Bounds on ground-state correlations in the Hubbard model on the zigzag ladder at n = 5/6

Spin-½ electrons move on an infinite one-dimensional lattice. The bonds are of two types:
  α (first neighbours): j–(j+1), with t = 1
  β (second neighbours): j–(j+2), with t = −0.5
Each site has four bonds.

  H = −Σ_bonds t T_ij + Σ_sites U d_i,

with T_ij = Σ_σ (c†_iσ c_jσ + h.c.), n_i = n_i↑ + n_i↓ and d_i = n_i↑ n_i↓. Here U = 4. There are n = 5/6 electrons per site, and e is the ground-state energy per site. What can be proved about ⟨d_0⟩ and ⟨S_0·S_1⟩, with S_i the spin at i, and about other local means, in any ground state averaged over the translations and point symmetries of H?

Bounds and proved ranges are rounded outwards (lower ends down, upper ends up). Percentages and ratios come from the printed numbers.

Averaging also over spin rotations changes none of the means bounded here. The state's expectation values (moments) have the given density, and obey four more kinds of constraint. Minimizing and maximizing a mean over all symmetric moments that do so is a semidefinite program, whose dual certifies the range.

Positivity: ⟨O†O⟩ ≥ 0 for every O on one bond, and for all linear combinations of the following. Operators are taken from windows: those of radius 0 to 2, counted in bonds, around the site 0 hold 1, 5 and 9 sites. The largest supplies c_i; b_i. That of radius 1 supplies S_i; {n_i, n_i²}; c_i c_i; c†_i c_j; c_i c_j; ñ_i c_j; S_i c_j; c†_i c_j c_j; S_i S_j; S_i c_l; ñ_i c_l. Here a pair i, j is a bond; l is two bonds from i; ñ_i = n_i − 1; b_iσ = (2n_i,−σ − 1)c_iσ. Adjoints and all spin components are included. Positivity is also imposed for all O on the sites 0 1 2 3. These involve 729 moments and give e ≥ −0.7459.

Energy: a ground state lies below every trial state. Uncorrelated sites, filled at random so as to minimize just the on-site terms, have energy 0. A Hartree–Fock state in a quadrupled cell (local spins up to 0.33, hardly any net spin) gives e ≤ −0.5730. Matrix-product states of bond dimension 16, 40 and 100 give e ≤ −0.6737, −0.6798 and −0.6816. So the moments' energy is held below −0.6816.

Stationarity: ⟨[H, O]⟩ = 0 for every number-conserving O. A search among O of low degree gave twelve independent equations with no new moments, raising the bound to −0.7455. Examples follow. We write P_ij = c†_i↑ c†_i↓ c_j↓ c_j↑ + h.c., X_ij = Σ_σ (c†_iσ c_jσ + h.c.) n_i,−σ, Y_ij = Σ_σ (c†_iσ c_jσ + h.c.)(n_i,−σ − n_j,−σ)², S_ij = ½ c†_i σ c_j + h.c. (σ being the Pauli matrices) and R_kij = c†_k↑ c†_k↓ (c_i↓ c_j↑ + c_j↓ c_i↑) + h.c.
O = Σ_σ n_i,−σ c†_iσ c_jσ − h.c., with i = 3, j = 2, gives after merging equivalent terms
  4⟨d_2⟩ − ⟨n_2 n_3⟩ + 4⟨S_2·S_3⟩ + 2⟨P_23⟩ − 0.5⟨X_23⟩ + 2⟨Y_23⟩ + ⟨X_13⟩ − 0.5⟨X_03⟩ + 0.25⟨n_1 T_23⟩ − 0.5⟨n_2 T_13⟩ − ⟨S_1·S_23⟩ + 2⟨S_2·S_13⟩ − 0.5⟨R_123⟩ + ⟨R_213⟩ + 0.25⟨n_3 T_25⟩ − ⟨S_3·S_25⟩ − 0.5⟨R_325⟩ = 0.
Without stationarity, the moments found at the lowest and highest ⟨d_0⟩ make it −0.52 and 0.54.
O = Σ_σ n_i,−σ c†_iσ c_jσ − h.c., with i = 4, j = 2, gives after merging equivalent terms
  −2⟨d_2⟩ + ⟨X_23⟩ + 0.5⟨n_2 n_4⟩ − 2⟨S_2·S_4⟩ − ⟨P_24⟩ + 2⟨Y_24⟩ + ⟨X_14⟩ − 0.5⟨X_04⟩ − 0.5⟨n_2 T_34⟩ + 2⟨S_2·S_34⟩ + ⟨R_234⟩ − 0.5⟨n_4 T_25⟩ + 2⟨S_4·S_25⟩ + ⟨R_425⟩ + 0.25⟨n_4 T_26⟩ − ⟨S_4·S_26⟩ − 0.5⟨R_426⟩ = 0.
Without stationarity, the moments found at the lowest and highest ⟨d_0⟩ make it 0.46 and −0.23.

Stability: the state is a ground state of H − μN for some chemical potential μ, so ⟨O†[H − μN, O]⟩ ≥ 0. This is imposed for linear combinations of one-site operators from the window of radius 1. Since μ is unknown, they have to conserve N. For Hermitian O it is the sum rule ⟨[O, [H, O]]⟩ ≥ 0:
  O = d_0 gives 2⟨X_01⟩ − ⟨X_02⟩ ≥ 0;
  O = n_0 gives 2⟨T_01⟩ − ⟨T_02⟩ ≥ 0.

The table has the proved ranges as constraints are added, and then as some are weakened again.
constraints | ⟨d_0⟩ | ⟨S_0·S_1⟩ | seconds
single bonds and energy | 0.000 to 0.333 | −0.618 to 0.167 | <0.1
positivity and energy | 0.013 to 0.099 | −0.245 to 0.058 | 5
+ stationarity | 0.027 to 0.085 | −0.238 to 0.057 | 5
+ stability | 0.027 to 0.085 | −0.238 to 0.057 | 5
all four, with the mean-field ceiling −0.5730 | 0.011 to 0.117 | −0.297 to 0.124 | 5
no energy ceiling | 0.000 to 0.417 | −0.321 to 0.209 | 4
no energy ceiling and no stability | 0.000 to 0.417 | −0.321 to 0.209 | 4
For ⟨d_0⟩, stationarity narrows the range by 33%. With no ceiling it is 7.2 times as wide. For ⟨S_0·S_1⟩, stationarity narrows the range by 2.6%. With no ceiling it is 1.8 times as wide.

With all constraints, the proved ranges are these, beside uncertified values.
mean | bonds apart | proved range | best trial state | mean field
⟨d_0⟩ | 0 | 0.027 to 0.085 | 0.054 | 0.064
⟨T_01⟩ | 1 | 0.458 to 0.991 | 0.762 | 0.663
⟨T_02⟩ | 1 | −0.768 to 0.130 | −0.269 | −0.330
⟨T_03⟩ | 2 | −0.789 to 0.038 | −0.396 | −0.256
⟨T_04⟩ | 2 | −0.457 to 0.630 | −0.111 | 0.138
⟨S_0·S_1⟩ | 1 | −0.238 to 0.057 | −0.132 | −0.034
⟨S_0·S_2⟩ | 1 | −0.303 to 0.127 | 0.021 | −0.117
⟨S_0·S_4⟩ | 2 | −0.450 to 0.170 | 0.009 | 0.108
⟨S_0·S_3⟩ | 2 | −0.394 to 0.116 | −0.105 | −0.006
⟨n_0 n_1⟩ | 1 | 0.581 to 0.681 | 0.628 | 0.609
⟨n_0 n_2⟩ | 1 | 0.602 to 0.740 | 0.674 | 0.670
⟨n_0 n_4⟩ | 2 | 0.541 to 0.832 | 0.688 | 0.691
⟨n_0 n_3⟩ | 2 | 0.576 to 0.783 | 0.680 | 0.686
⟨P_01⟩ | 1 | −0.004 to 0.072 | 0.041 | 0.036
⟨P_02⟩ | 1 | −0.040 to 0.059 | 0.002 | 0.022
⟨P_03⟩ | 2 | −0.063 to 0.100 | 0.007 | 0.008

The sign of the spin correlation is left open for ⟨S_0·S_1⟩, ⟨S_0·S_2⟩, ⟨S_0·S_4⟩ and ⟨S_0·S_3⟩. The ranges exclude none of the mean-field values. The energy itself is known to 9.4% of the 0.6816 gained over the uncorrelated sites: −0.7455 ≤ e ≤ −0.6816.